Which solvable potential comes closest to a Green–Sellin–Zachor potential?

In the continuum in three dimensions, H = −½∇² + V(r) in atomic units, with V(r) = −(1 + 5/(1 + 0.5(e^(2r) − 1)))/r. With n radial nodes, bound the levels (n = 0, ℓ = 0), (n = 1, ℓ = 0), (n = 0, ℓ = 2) and (n = 2, ℓ = 0) by pointwise comparison with solvable potentials. Errors, in brackets, are relative to the binding energy.

Bounds are rounded outwards (lower ones down, upper ones up). Errors and the gap come from the printed numbers.

Let U be V plus the centrifugal term. If U − W ≥ c everywhere, min–max puts each level above c plus W's level, and U − W ≤ c puts it below. Each c is proved in interval arithmetic, for rounded parameters. Only some of the forms tried are listed. On each side the last is the best, leaving aside any that barely improves on a simpler one. Errors are measured from the middle of the node count's interval.

For n = 0, ℓ = 0, U = −(1 + 5/(1 + 0.5(e^(2r) − 1)))/r, and a validated node count gives −13.1302 < E < −13.1301.
- The Coulomb form, W = ½[s(s − 1)/r² − b/r], has the level ½[−b²/(2n + 2s)²]. With s = 1 and b = 12: W = −6/r and U − W ≥ 0, tightest at r = ∞. Adding ½[−(12/2)²] ≈ −18.00 gives E ≥ −18.0 (37%).
- Kratzer, with s = 0.94 and b = 10.5: W = −0.0282/r² − 5.25/r and U − W ≥ 0, tightest at r ≈ 0.075 and ∞. Adding ½[−(10.5/1.88)²] ≈ −15.60 gives E ≥ −15.6 (19%).
- The Eckart form, W = ½[s(s − 1)α²/sinh²(αr) − bα coth(αr)], has the level ½[−b²/(2n + 2s)² − α²(n + s)²] if b > 2α(n + s)². With α = 0.97, s = 1 and b = 12.1: W = −5.8685 coth(0.97r) and U − W ≥ 5.525, tightest at r ≈ 2.1. Adding ½[−(12.1/2)² − 0.97²] ≈ −18.772 gives E ≥ −13.25 (0.91%).
- Coulomb, with s = 1 and b = 11.9: W = −5.95/r and U − W ≤ 4.699, tightest at r ≈ 0.25. Adding ½[−(11.9/2)²] ≈ −17.701 gives E ≤ −13.00 (0.99%).
- Eckart, with α = 0.72, s = 1 and b = 12: W = −4.32 coth(0.72r) and U − W ≤ 5.167, tightest at r ≈ 0.34. Adding ½[−(12/2)² − 0.72²] ≈ −18.2592 gives E ≤ −13.092 (0.29%).
- From above, the search found no gain from moving s away from 1 in the Coulomb form.
The gap is 1.2%. This is how far the two best curves lie from U:
r | 0.047 | 0.11 | 0.22 | 0.4 | 0.64
probability inside r | 2% | 15% | 49% | 85% | 98%
Eckart, below | 0.624 | 0.118 | 0.039 | 0.101 | 0.151
Eckart, above | 0.122 | 0.073 | 0.018 | 0.005 | 0.099

For n = 1, ℓ = 0, U = −(1 + 5/(1 + 0.5(e^(2r) − 1)))/r, and a validated node count gives −0.8503 < E < −0.8502.
- Eckart, with α = 1, s = 1 and b = 12.2: W = −6.1 coth(r) and U − W ≥ 5.7374, tightest at r ≈ 2.0. Adding ½[−(12.2/4)² − 2²] ≈ −6.6513 gives E ≥ −0.914 (7.5%).
- Eckart, with α = 0.91, s = 1 and b = 12: W = −5.46 coth(0.91r) and U − W ≤ 5.46, tightest at r ≈ 0.62 and ∞. Adding ½[−(12/4)² − 1.82²] ≈ −6.1562 gives E ≤ −0.696 (18%).

For n = 0, ℓ = 2, U = −(1 + 5/(1 + 0.5(e^(2r) − 1)))/r + 3/r², and a validated node count gives −0.055892 < E < −0.055891.
- Kratzer, with s = 2.22 and b = 1.23: W = 1.3542/r² − 0.615/r and U − W ≥ −0.02252, tightest at r ≈ 8.5. Adding ½[−(1.23/4.44)²] ≈ −0.03837 gives E ≥ −0.0609 (9.0%).
- The Pöschl–Teller form, W = ½[α²s(s − 1)/sinh²(αr) − α²b(b + 1) sech²(αr)], has the level ½[−α²(b − s − 2n)²] if b > s + 2n. With α = 0.11, s = 1.95 and b = 3.49: W = 0.011207625/sinh²(0.11r) − 0.094804105 sech²(0.11r) and U − W ≥ −0.04273, tightest at r ≈ 5.4 and 12. Adding ½[−(0.11·1.54)²] ≈ −0.01435 gives E ≥ −0.0571 (2.2%).
- The oscillator form, W = ½[s(s − 1)/r² + b²r²], has the level ½[b(4n + 2s + 1)]. With s = 3 and b = 0.0232: W = 3/r² + 0.00026912r² and U − W ≤ −0.12201, tightest at r ≈ 12. Adding ½[0.0232·7] ≈ 0.08120 gives E ≤ −0.0408 (27%).
- Pöschl–Teller, with α = 0.078, s = 3 and b = 6.88: W = 0.018252/sinh²(0.078r) − 0.1649202048 sech²(0.078r) and U − W ≤ 0.00009, tightest at r ≈ 10 and ∞. Adding ½[−(0.078·3.88)²] ≈ −0.04580 gives E ≤ −0.0457 (18%).
- Coulomb, with s = 3 and b = 2: W = 3/r² − 1/r and U − W ≤ 0, tightest at r = ∞. Adding ½[−(2/6)²] ≈ −0.055556 gives E ≤ −0.05555 (0.61%).

For n = 2, ℓ = 0, U = −(1 + 5/(1 + 0.5(e^(2r) − 1)))/r, and a validated node count gives −0.1376 < E < −0.1375.
- Eckart, with α = 0.6, s = 0.95 and b = 11.2: W = −0.00855/sinh²(0.6r) − 3.36 coth(0.6r) and U − W ≥ 3.165, tightest at r ≈ 4.1. Adding ½[−(11.2/5.9)² − 1.77²] ≈ −3.3682 gives E ≥ −0.204 (48%).
- Coulomb, with s = 1 and b = 2: W = −1/r and U − W ≤ 0, tightest at r = ∞. Adding ½[−(2/6)²] ≈ −0.0556 gives E ≤ −0.055 (60%).

By these comparisons, the step from (n = 2, ℓ = 0) up to (n = 0, ℓ = 2) is between −0.01 and 0.15, which leaves their order open.